21 + 8 unequal charges on the sphere S² with the inverse-cube repulsion 1/r³

29 classical particles lie on the unit sphere in ℝ³: 21 of kind A with charge q = 1 and 8 of kind B with charge q = 3. A pair at chord distance r has the energy qq′ times 1/r³. Enclose the lowest total energy E₀.

Bounds are rounded outwards (lower ones down, upper ones up). Unless stated otherwise, gaps come from the printed bounds, and shares of the gap are rounded so that they add up.

With t = x·y = 1 − r²/2, two unit charges have f(t) = 1/(2 − 2t)^(3/2). The zonal polynomials of S² are P₁ = t, P₂ = (3t² − 1)/2, P₃ = (5t³ − 3t)/2, P₄ = (35t⁴ − 30t² + 3)/8, … By the addition theorem, Σ_ij z_i z_j P_k(t_ij) ≥ 0 for any weights z.

First take z = q. Then any h = Σ c_k P_k ≤ f with c₁, c₂, … ≥ 0 gives E₀ ≥ [2025c₀ − 93h(1)]/2, as Σq = 45 and Σq² = 93. That is the Delsarte–Yudin problem for M = 675/31 ≈ 21.774 equal particles. If their low multipoles vanished, a particle's partners would have Σ t^j = M⟨t^j⟩ − 1, with the uniform average ⟨t^j⟩, that is −1, 6.2581, −1, 3.3548, −1, 2.1106, … The best h of degree m touches f at the nodes t of their Gauss or Radau rule, with weights w, and proves 46.5 Σ w f. The table skips some m, and uses the unrounded t and w.
m | t (w) | f(t) | lower bound
1 | −0.048 (20.77) | 0.3295 | 318
2 | −1 (5.15), 0.266 (15.62) | 0.1250, 0.5621 | 438
3 | −0.603 (10.23), 0.491 (10.54) | 0.1742, 0.9723 | 559
4 | −1 (2.24), −0.340 (10.4), 0.588 (8.13) | 0.1250, 0.2279, 1.337 | 628
5 | −0.796 (5.47), −0.090 (8.91), 0.652 (6.39) | 0.1469, 0.3105, 1.722 | 677.4
7 | −0.916 (2.4), −0.537 (5.74), 0.078 (7.18), 0.683 (5.45) | 0.1333, 0.1855, 0.3996, 1.977 | 699.0

A single h touches f at the same t for all pairs, whatever their charges. Instead give pairs of the kinds a and b their own h_ab = c_ab + Σ G_k[a, b] P_k ≤ f. If the matrices G_k are positive semidefinite, each multipole term T_k = ½ Σ_ij q_i q_j G_k[a_i, a_j] P_k(t_ij) is nonnegative, and E is a constant plus Σ_pairs qq′(f − h_ab) + Σ T_k. A certificate of degree 4, checked in interval arithmetic, is
h_AA = 0.9051 + 1.924 P₁ + 1.874 P₂ + 1.421 P₃ + 0.69 P₄
h_AB = 0.8637 + 1.627 P₁ + 1.457 P₂ + 0.955 P₃ + 0.386 P₄
h_BB = 0.7979 + 1.376 P₁ + 1.133 P₂ + 0.646 P₃ + 0.216 P₄
The G_k pass an exact positivity test, with determinants 0.00030, 0.00039, 0.0059, 4.4×10⁻⁵. The constant is qq′c_ab for each pair, less ½q² Σ_k G_k[a, a] for each particle:
E₀ ≥ 210 × 0.9051 + 504 × 0.8637 + 252 × 0.7979 − 10.5 × 5.909 − 36 × 3.371 = 643.0461.

Semidefinite programs give the best certificates. The middle columns are the dual optimum's nearest shell with at least 0.05 partners, as t (partners), and are uncertified.
degree | A around A | A around B | B around B | lower bound | seconds
1 | −0.001 (20) | −0.046 (21) | −0.092 (7) | 318 | 0.07
2 | 0.329 (14.29) | 0.269 (16.55) | 0.203 (4.99) | 440 | 0.09
4 | 0.671 (8.24) | 0.591 (7.56) | 0.496 (3.2) | 643.3 | 0.1
6 | 0.784 (4.75) | 0.687 (5.63) | 0.557 (2.26) | 737.0 | 0.2
9 | 0.812 (2.86) | 0.719 (6.37) | 0.575 (0.69) | 763.07 | 0.3
15 | 0.81 (2.75) | 0.725 (6.34) | 0.593 (0.4) | 765.01 | 0.5
24 | 0.81 (2.74) | 0.725 (6.34) | 0.587 (0.41) | 765.05 | 0.97

The best of 800 numerical descents (point group C1) has its nearest pairs in these ranges (up to four in a row).
pairs | t (partners) | energy of all such pairs
A around A | 0.84 to 0.79 (2.86), 0.52 to −0.64 (13.81), −0.71 to −1 (3.33) | 211.715
A around B | 0.77 to 0.63 (5.88), 0.35 to 0.08 (4.13), −0.03 to −0.37 (4.25), −0.43 to −0.99 (6.75) | 442.287
B around B | 0.62 to 0.58 (1), 0.17 to 0.09 (3), −0.14 (0.25), −0.24 (0.25) | 116.181
So 765.05 ≤ E₀ ≤ 770.19. Relative to the upper bound, the gap is 9.2% with a single h of degree 7, and with matrices 59% at degree 1, 43% at 2, 16% at 4, 4.3% at 6, 0.92% at 9, 0.67% at 15 and 0.67% at 24.

From unrounded values, the last gap comes from f − h on AB pairs (24%), f − h on AA pairs (17%), T₈ (9%), T₃ (9%) and other terms, each no larger (41% in all). In the degree-24 certificate, the top eigenvectors of G₁, G₂, …, times the charges, weight a B 2.23, 2.01, 1.75, 1.46, 1.14, 0.77, 0.33, −0.25 times as much as an A, against the charge ratio 3.